Building Bazley's bound for ¹A₁, ³B₂ and ¹B₂ in two electrons on charges 3/2, 3/2, 3/2 and 1/2 (60° rhombus, R = 1.5 bohr)

Two electrons move in the continuum around fixed point charges: X(1), X(2), X(3) and X(4) go round a rhombus of side R, whose angle at X(1) is 60°, where R = 1.5. In atomic units Ĥ = h₁ + h₂ + 1/r₁₂, with h = −∇²/2 − (3/2)/r_X(1) − (3/2)/r_X(2) − (3/2)/r_X(3) − (1/2)/r_X(4). Energies omit the Coulomb energy among the centres, 3·(3/4)/1.5 + 2·(9/4)/1.5 + (9/4)/2.598 ≈ 5.366. The point group is C2v, with X(1) at (0, 1.30, −0.15), X(2) at (0, 0, 0.60), X(3) at (0, −1.30, −0.15) and X(4) at (0, 0, −0.90). In each of the sectors ¹A₁ (totally symmetric), ³B₂ (transforming like y) and ¹B₂, the levels are E₀ ≤ E₁ ≤ …, with each multiplet counted once. Which configurations carry the lower bound on E₀?

Bounds are rounded outwards (lower ones down, upper ones up). Gaps and percentages come from the printed numbers.

The states of h below −0.65 are counted by the eigenvalues above 1 of its Birman–Schwinger kernel. Expanding that in 1540 Sturmians, with a bound on the rest, shows that eigenvalue number 29 is at most 0.968, so there are only 28: 12×a₁ + 7×b₂ + 6×b₁ + 3×a₂. Gaussian orbitals |i⟩ approximate those, and 2×b₁ + 4×a₁ + 3×b₂ + a₂ more, marked °, allow for correlation. Bounds on their residuals prove h ≥ Σ eᵢ|i⟩⟨i| − 0.65(1 − P), where P projects on all 38. These are the main ones used below, with their radius about the centre of charge, their mean inverse distance from each kind of centre (which shows where they sit) and their e:

orbital | √⟨r²⟩ | ⟨1/r_X(1)⟩ | ⟨1/r_X(2)⟩ | ⟨1/r_X(4)⟩ | e
1a₁ | 1.11 | 0.82 | 1.35 | 0.80 | −3.646
1b₂ | 1.53 | 1.08 | 0.69 | 0.66 | −2.866
2a₁ | 1.53 | 0.77 | 1.13 | 0.73 | −2.395
3a₁ | 1.9 | 0.72 | 0.63 | 0.86 | −1.874
4a₁ | 2.5 | 0.47 | 0.52 | 0.48 | −1.494
2b₂ | 2.4 | 0.52 | 0.54 | 0.48 | −1.385
3b₂ | 3.2 | 0.44 | 0.38 | 0.37 | −1.221
7b₂ | 5.6 | 0.25 | 0.24 | 0.23 | −0.698
14a₁° | 3.0 | 0.77 | 0.60 | 0.61 | −0.296
10b₂° | 3.3 | 0.79 | 0.54 | 0.51 | −0.156

Without repulsion a configuration has its bare energy, the sum of its e. A state with an electron outside P is only known to lie above −3.646 − 0.65 = −4.296, a ceiling on every bound from these orbitals. Bazley's projection restores part of the repulsion: by Cauchy–Schwarz, 1/r₁₂ is at least the operator that is (Q r₁₂ Q)⁻¹ on a set Q of configurations and 0 elsewhere, so that replacement lowers every level. A bound is set either by an eigenvalue of the matrix inside Q or by something left outside. Q starts from the lowest configuration. Each later step adds the lowest one outside if that holds the bound down, and otherwise the one that gains most at that step. The first few give a certificate: with their bare energies D on a diagonal and a rounded matrix M ≥ Q r₁₂ Q, completing squares in D + M⁻¹ − x leaves as many negative ones as there are eigenvalues below x. That is done with the exact M⁻¹ and shown rounded, without terms under 0.0005, and rounding M and x can leave it a little below the table's row for the same configurations. The conclusions use each table's last row, and not these short certificates.

¹A₁ has 16·17/2 (a₁⊗a₁) + 10·11/2 (b₂⊗b₂) + 8·9/2 (b₁⊗b₁) + 4·5/2 (a₂⊗a₂) = 237 configurations. From above, 256 correlated Gaussians give −6.4599, which leaves 0.8321 to recover from bare (1a₁)².

added to Q | its bare energy | bound set by | E₀ ≥ | recovered
(1a₁)² | −3.646 − 3.646 = −7.292 | Q's matrix | −6.587 | 84.7%
(1b₂)² | −2.866 − 2.866 = −5.732 | Q's matrix | −6.569 | 86.9%
1a₁ 4a₁ | −3.646 − 1.494 = −5.140 | Q's matrix | −6.558 | 88.2%
(2a₁)² | −2.395 − 2.395 = −4.790 | Q's matrix | −6.550 | 89.2%
1a₁ 2a₁ | −3.646 − 2.395 = −6.041 | Q's matrix | −6.543 | 90.0%
1a₁ 3a₁ | −3.646 − 1.874 = −5.520 | Q's matrix | −6.537 | 90.7%
1a₁ 14a₁° | −3.646 − 0.296 = −3.942 | Q's matrix | −6.534 | 91.1%
all 237 |  | Q's matrix | −6.493 | 96.0%

For the first three, with x = −6.56:

rows of M | rows of M⁻¹, to four decimals | diagonal of D + M⁻¹ − x
1.418  −0.326  −0.254 | 0.7484  0.1281  0.0764 | 0.0164
−0.326  1.929  −0.042 | 0.1281  0.5405  0.0216 | 1.3685
−0.254  −0.042  2.559 | 0.0764  0.0216  0.3987 | 1.8187

The quadratic form is about 1.819(v₃ + 0.042v₁ + 0.012v₂)² + 1.368(v₂ + 0.093v₁)² + 0.0013v₁². Outside Q nothing is below 1a₁ 2a₁ at −6.041, so E₀ ≥ −6.56, against the table's −6.558.

³B₂ has 16·10 (a₁⊗b₂) + 8·4 (b₁⊗a₂) = 192 configurations. From above, 256 correlated Gaussians give −5.9797, which leaves 0.5323 to recover from bare 1a₁ 1b₂.

added to Q | its bare energy | bound set by | E₀ ≥ | recovered
1a₁ 1b₂ | −3.646 − 2.866 = −6.512 | Q's matrix | −6.032 | 90.2%
1b₂ 3a₁ | −2.866 − 1.874 = −4.740 | Q's matrix | −6.019 | 92.6%
1b₂ 2a₁ | −2.866 − 2.395 = −5.261 | Q's matrix | −6.014 | 93.6%
1a₁ 3b₂ | −3.646 − 1.221 = −4.867 | Q's matrix | −6.010 | 94.3%
1a₁ 10b₂° | −3.646 − 0.156 = −3.802 | Q's matrix | −6.008 | 94.7%
1a₁ 7b₂ | −3.646 − 0.698 = −4.344 | Q's matrix | −6.006 | 95.1%
2a₁ 2b₂ | −2.395 − 1.385 = −3.780 | Q's matrix | −6.005 | 95.2%
all 192 |  | Q's matrix | −5.990 | 98.1%

For the first three, with x = −6.017:

rows of M | rows of M⁻¹, to four decimals | diagonal of D + M⁻¹ − x
2.09  −0.41  −0.31 | 0.5027  0.0775  0.0610 | 0.0077
−0.41  2.47  0.24 | 0.0775  0.4211  −0.0342 | 1.6981
−0.31  0.24  2.25 | 0.0610  −0.0342  0.4565 | 1.2125

The quadratic form is about 1.698(v₂ + 0.046v₁ − 0.020v₃)² + 1.212(v₃ + 0.052v₁)² + 0.0010v₁². Outside Q nothing is below 1a₁ 2b₂ at −5.031, so E₀ ≥ −6.017, against the table's −6.014.

¹B₂ has 16·10 (a₁⊗b₂) + 8·4 (b₁⊗a₂) = 192 configurations. From above, 256 correlated Gaussians give −5.6883, which leaves 0.8237 to recover from bare 1a₁ 1b₂.

added to Q | its bare energy | bound set by | E₀ ≥ | recovered
1a₁ 1b₂ | −3.646 − 2.866 = −6.512 | Q's matrix | −5.812 | 85.0%
1a₁ 3b₂ | −3.646 − 1.221 = −4.867 | Q's matrix | −5.799 | 86.6%
1a₁ 10b₂° | −3.646 − 0.156 = −3.802 | Q's matrix | −5.791 | 87.5%
1a₁ 7b₂ | −3.646 − 0.698 = −4.344 | Q's matrix | −5.783 | 88.5%
1b₂ 4a₁ | −2.866 − 1.494 = −4.360 | Q's matrix | −5.775 | 89.5%
1b₂ 2a₁ | −2.866 − 2.395 = −5.261 | Q's matrix | −5.768 | 90.3%
1b₂ 3a₁ | −2.866 − 1.874 = −4.740 | Q's matrix | −5.763 | 90.9%
all 192 |  | Q's matrix | −5.726 | 95.4%

For the first three, with x = −5.792:

rows of M | rows of M⁻¹, to four decimals | diagonal of D + M⁻¹ − x
1.429  −0.342  −0.182 | 0.7280  0.0862  0.0596 | 0.0080
−0.342  3.194  −0.440 | 0.0862  0.3301  0.0563 | 1.2551
−0.182  −0.440  2.858 | 0.0596  0.0563  0.3624 | 2.3524

The quadratic form is about 2.352(v₃ + 0.025v₁ + 0.024v₂)² + 1.254(v₂ + 0.068v₁)² + 0.0008v₁². Outside Q nothing is below 1b₂ 2a₁ at −5.261, so E₀ ≥ −5.792, against the table's −5.791.

Taking out of the full Q every configuration with an orbital of one symmetry lowers the bounds by:

orbitals | ¹A₁ | ³B₂ | ¹B₂
a₁ | 0.799 (to bare (1a₁)²) | 0.522 (to bare 1a₁ 1b₂) | 0.786 (to bare 1a₁ 1b₂)
b₂ | 0.025 | 0.522 (to bare 1a₁ 1b₂) | 0.786 (to bare 1a₁ 1b₂)
b₁ | 0.009 | 0.001 | 0.007
a₂ | 0.001 | 0.001 | 0.007

The full bounds took 20 s. In the vector that attains each (uncertified), the slack comes from the projected repulsion and from replacing h by e. Those two parts reach from the unrounded bound up to that vector's own true energy, and so need not add up to the gap to the Gaussians' upper bound. That gap is also given relative to the ionization energy (the ion's ground energy, from a separate trial function, less this level's upper bound: −3.644 + 6.459 = 2.815 for ¹A₁, −3.644 + 5.979 = 2.335 for ³B₂, −3.644 + 5.688 = 2.044 for ¹B₂).

sector | leading weights | true − projected repulsion | ⟨h₁ + h₂⟩ − bare | gap
¹A₁ | (1a₁)² 0.963, (1b₂)² 0.012, 1a₁ 2a₁ 0.012 | 0.7700 − 0.7367 = 0.0333 | 0.0055 | 0.0331 (1.2%)
³B₂ | 1a₁ 1b₂ 0.990, 1b₂ 2a₁ 0.0039, 1b₂ 3a₁ 0.0031 | 0.5099 − 0.5056 = 0.0043 | 0.0058 | 0.0103 (0.44%)
¹B₂ | 1a₁ 1b₂ 0.968, 1b₂ 2a₁ 0.010, 1a₁ 3b₂ 0.0093 | 0.7696 − 0.7317 = 0.0379 | 0.0070 | 0.0377 (1.8%)